The 4fσ level of Be³⁺ beside an antiproton at R = 2 bohr

An electron in ℝ³ has H = −½Δ − 4/r_A + 1/r_B in atomic units, with A and B fixed 2 apart. In ξ = (r_A+r_B)/2 and η = (r_B−r_A)/2, 4fσ has axial angular momentum m = 0, no node in ξ and 3 nodes in η. We enclose the 4fσ eigenvalue E.

Bounds are rounded outwards (lower ones down, upper ones up). Gaps and percentages come from the printed numbers, unless stated otherwise.

At R = 0 the level is the 4f state of charge 3, at −9/32. At large R, 4fσ becomes A's n = 4 parabolic state with n₁ = 0, n₂ = 3, at −1/2. The united-atom series −9/32 + (1/280)R² estimates −0.2670, without proof.

With E = −(1/2)p², 2r_Ar_B(H−E) splits into
X = −∂(ξ²−1)∂ + p²(ξ²−1) − 6ξ on ξ > 1 and Y = −∂(1−η²)∂ + p²(1−η²) − 10η on |η| < 1.
Let α be X's lowest eigenvalue, and β Y's fourth. Both grow with p, and they cancel at the p of 4fσ. So any p and λ with α ≥ λ ≥ −β prove E ≥ −(1/2)p², and the reverse inequalities prove the reverse.

For a lower bound take p = 0.73 and λ = −13.45, and put ν = 6/2p = 300/73 and x = 1.46(ξ−1). Expand in Laguerre functions, f = e^(−x/2) Σ cₖLₖ(x). X is the diagonal 2.92(k+1/2) − ν(ν−1) − 6, plus D†D with D = x d/dx + x/2 − 227/73. D†D is a sum of squares that link neighbouring k. Dropping the squares that reach k ≥ 4 can only lower X + 13.45. It leaves a diagonal tail ≥ 7.81 and this form, exact in the proof and rounded here:
−3.869c₀² − 0.9491c₁² + 1.971c₂² + 4.891c₃² + (3.110c₀ + c₁)² + (2.110c₁ + 2c₂)² + (1.110c₂ + 3c₃)².
Gaussian elimination, here and below on the exact form, gives the pivots 5.80 (c₀), 2.83 (c₁), 0.921 (c₂), 1.86 (c₃). Each negative one counts an eigenvalue under λ, and with no negative pivot, α ≥ −13.45.

On series Σ (2l+1)uₗPₗ(η) of Legendre polynomials, Y − 13.45 has the form Σ [(2l+1)(l²+l−23.45)uₗ² + 10(l+1)(uₗ−uₗ₊₁)² + 0.5329(l+1)(l+2)(uₗ−uₗ₊₂)²/(2l+3)]. Dropping the squares that reach l ≥ 7 leaves a tail ≥ 32.55 and this symmetric 7×7 band matrix:
l | diagonal | to l+1 | to l+2 | pivot
0 | −13.09 | −10 | −0.3553 | −13.1
1 | −33.71 | −20 | −0.6395 | −26.1
2 | −35.98 | −30 | −0.9135 | −21.0
3 | −8.326 | −40 | −1.184 | 33.1
4 | 61.32 | −50 | −1.453 | 16.0
5 | 183.2 | −60 | – | 18.7
6 | 302.6 | – | – | 78.6
With 3 negative pivots, β ≥ 13.45 and E ≥ −(1/2)(0.73)² ≥ −0.2665.

For an upper bound keep every square, but set the coefficients with k ≥ 4 or l ≥ 7 to zero, which can only raise α and β. At p = 0.725, λ = −13.5 and ν = 120/29, X + 13.5 gives
−4.035c₀² − 1.135c₁² + 1.765c₂² + 4.665c₃² + (3.138c₀ + c₁)² + (2.138c₁ + 2c₂)² + (1.138c₂ + 3c₃)² + (0.1379c₃)²,
which is about −1.9 at (c₀, c₁, c₂, c₃) = (−2, 4, −3, 1), so α < −13.5. Y − 13.5 gives Σ [(2l+1)(l²+l−23.5)uₗ² + 10(l+1)(uₗ−uₗ₊₁)² + 0.525625(l+1)(l+2)(uₗ−uₗ₊₂)²/(2l+3)]:
l | diagonal | to l+1 | to l+2 | pivot
0 | −13.15 | −10 | −0.3504 | −13.1
1 | −33.87 | −20 | −0.6308 | −26.3
2 | −36.25 | −30 | −0.9011 | −21.4
3 | −8.701 | −40 | −1.168 | 32.0
4 | 60.83 | −50 | −1.434 | 14.0
5 | 184.4 | −60 | – | −4.87
6 | 373.9 | – | – | 1248
With 4 negative pivots, β < 13.5 and E < −0.2628.

Keeping N Laguerre and L Legendre terms, and tuning p, gives these bounds on E. The spreads are the distances between the two bounds on α, and on β, at the true p.
N | L | α spread | β spread | lower | upper | gap/(−E) | time
0 | 0 | – | – | −2.49 | none | – | 6 ms
2 | 5 | 3 | 2 | −0.315 | −0.204 | 42% | 6 ms
3 | 7 | 0.3 | 0.01 | −0.2678 | −0.2616 | 2.3% | 6 ms
4 | 7 | 0.0002 | 0.01 | −0.26567 | −0.26547 | 0.075% | 7 ms
4 | 9 | 0.0002 | 3×10⁻⁶ | −0.2654934 | −0.2654895 | 0.0015% | 7 ms
5 | 9 | 4×10⁻⁶ | 3×10⁻⁶ | −0.26549211 | −0.26549195 | 6.0×10⁻⁵% | 6 ms
6 | 11 | 3×10⁻⁷ | 2×10⁻¹⁰ | −0.2654920172 | −0.2654920119 | 2.0×10⁻⁶% | 7 ms
The first row, with no squares, solves 2p + 3/p − 9/p² = 4. With long cuts but one whole group of squares omitted, the bound is −1.45 without 10(1−η) (446% too low), −0.352 without D†D (33% too low) and −0.2700 without p²(1−η²) (1.7% too low). The estimate −0.2670 was 0.57% too low.

Uncertified, the eigenfunctions of X and Y for 4fσ have ⟨ξ⟩ = 4.932, ⟨ξ²⟩ = 27.66, ⟨η⟩ = −0.261 and ⟨η²⟩ = 0.564. So ⟨1/r_A⟩ = (4.932 − 0.261)/(27.66 − 0.564) = 0.172, ⟨1/r_B⟩ = (4.932 + 0.261)/(27.66 − 0.564) = 0.192. Their unrounded values give ⟨−½Δ⟩ = 0.233 and, by the virial theorem, dE/dR = 0.016.

Going through the united atom's n = 4 shell, cuts that reach a gap of 0.01% before rounding give:
level | ξ, η nodes | p | N | L | E
4sσ | 3, 0 | 0.84 | 8 | 6 | [−0.35138, −0.35134]
4pσ | 2, 1 | 0.78 | 5 | 7 | [−0.30738, −0.30735]
4pπ | 2, 0 | 0.82 | 6 | 6 | [−0.33263, −0.33260]
4dσ | 1, 2 | 0.71 | 5 | 8 | [−0.25209, −0.25207]
4dπ | 1, 1 | 0.76 | 5 | 7 | [−0.28799, −0.28797]
4dδ | 1, 0 | 0.79 | 4 | 5 | [−0.31197, −0.31194]
4fσ | 0, 3 | 0.73 | 4 | 8 | [−0.26550, −0.26548]
4fπ | 0, 2 | 0.74 | 4 | 7 | [−0.27303, −0.27301]
4fδ | 0, 1 | 0.75 | 3 | 6 | [−0.28478, −0.28477]
4fφ | 0, 0 | 0.77 | 3 | 5 | [−0.29752, −0.29750]
This proves 4sσ < 4pπ < 4dδ < 4pσ < 4fφ < 4dπ < 4fδ < 4fπ < 4fσ < 4dσ.